Bound states of a waveguide junction with four leads

· · · ↑ · ·
· ← A B · ·
· · C D E ·
F · G · H I
J K L · · ↓
· · ↓ · · ·

A to L are unit squares. Each arrow continues its row or column to infinity. With hard walls, bound the eigenvalues λₙ of −∇² below the continuum.

Bounds are rounded outwards (lower ones down, upper ones up). Gaps and binding energies come from the printed numbers.

The leads are 1 wide, so the continuum's edge is π² = 9.869604. Cutting off the leads and separating these pieces, with Neumann conditions on all sides that aren't entirely wall, can only lower any level that lies below the edge:

piece | size | hard on | levels/π²
AB | 2×1 | right | (1/4)² + 0 = 1/16; (3/4)² + 0 = 9/16; too high: (1/4)² + 1 = 17/16
CDE | 3×1 | left, right | (1/3)² + 0 = 1/9; (2/3)² + 0 = 4/9; too high: 1 + 0 = 1
FJ | 1×2 | left, bottom, top | (1/2)² + (1/2)² = 1/2; too high: (1/2)² + 1 = 5/4
G | 1×1 | left, right | too high: 1 + 0 = 1
HI | 2×1 | left, right | (1/2)² + 0 = 1/4; too high: 1 + 0 = 1
K | 1×1 | bottom, top | too high: 0 + 1 = 1
L | 1×1 | right | (1/2)² + 0 = 1/4; too high: (1/2)² + 1 = 5/4

With seven values below 1, at most seven levels lie there. Hard walls around ABCD (2×2, with 1/2) prove at least one.

Cut each lead off. A hard wall at the cut raises the levels. A Robin wall with the coefficient κ = √(t − ε), where t is that lead's threshold, can only lower any level that lies below the energy ε. With ε at the edge, finite elements (Lehmann–Goerisch from below, Ritz from above) bracket the count:

lead kept, in widths | Robin levels ≥ | hard levels ≤ | count | time
0 | 3.729, 7.010, 7.476, 8.548, 8.686, 9.664, 10.37 | 4.470, 8.500, 8.944, 9.799, 10.63 | 4 to 6 | 0.5 s
1/2 | 4.098, 7.703, 7.945, 8.998, 9.045, 9.674, 10.26 | 4.156, 8.107, 8.175, 9.515, 9.697, 9.864, 11.62 | 6 | 0.5 s
3/2 | 4.126, 7.873, 8.045, 9.179, 9.191, 9.685, 10.09 | 4.128, 7.898, 8.062, 9.283, 9.298, 9.727, 10.65 | 6 | 0.6 s

Putting ε at each level gives the lower bounds below, and trial tails that decay at the rate κ give the upper ones. Binding is the edge minus the upper bound.

n | κ | lower | upper | binding/edge | gap/binding
1 | 2.396 | 4.12684 | 4.12688 | 58.2% | 0.00070%
2 | 1.408 | 7.88544 | 7.88569 | 20.1% | 0.013%
3 | 1.347 | 8.05335 | 8.05370 | 18.4% | 0.019%
4 | 0.7986 | 9.23149 | 9.23158 | 6.46% | 0.014%
5 | 0.7976 | 9.23312 | 9.23320 | 6.45% | 0.013%
6 | 0.4121 | 9.69956 | 9.69964 | 1.72% | 0.047%

So exactly six levels lie below the edge. The maps give the trial probabilities in percent (uncertified), with the sign of ψ, or ± where both signs matter. Levels 4 and 5 are left out, as nearly degenerate.

n = 1, with 1% in the leads:
 ·  · 24 24  ·  ·
 ·  · 24 25  1  ·
<1  ·  1  · <1 <1
<1 <1 <1  ·  ·  ·

n = 2, with 10% in the leads:
  ·   ·  <1  −1   ·   ·
  ·   ·  +1  <1  <1   ·
 +1   · +10   ·  <1  <1
 +3 +18 +56   ·   ·   ·

n = 3, with 6% in the leads:
  ·   ·  −5  ±1   ·   ·
  ·   ·  −1 +10 +26   ·
 <1   ·  <1   · +32 +19
 <1  <1  <1   ·   ·   ·

n = 6, with 9% in the leads:
  ·   ·  <1  −1   ·   ·
  ·   ·  +1  <1  <1   ·
+17   ·  −1   ·  <1  <1
+52 +14  −5   ·   ·   ·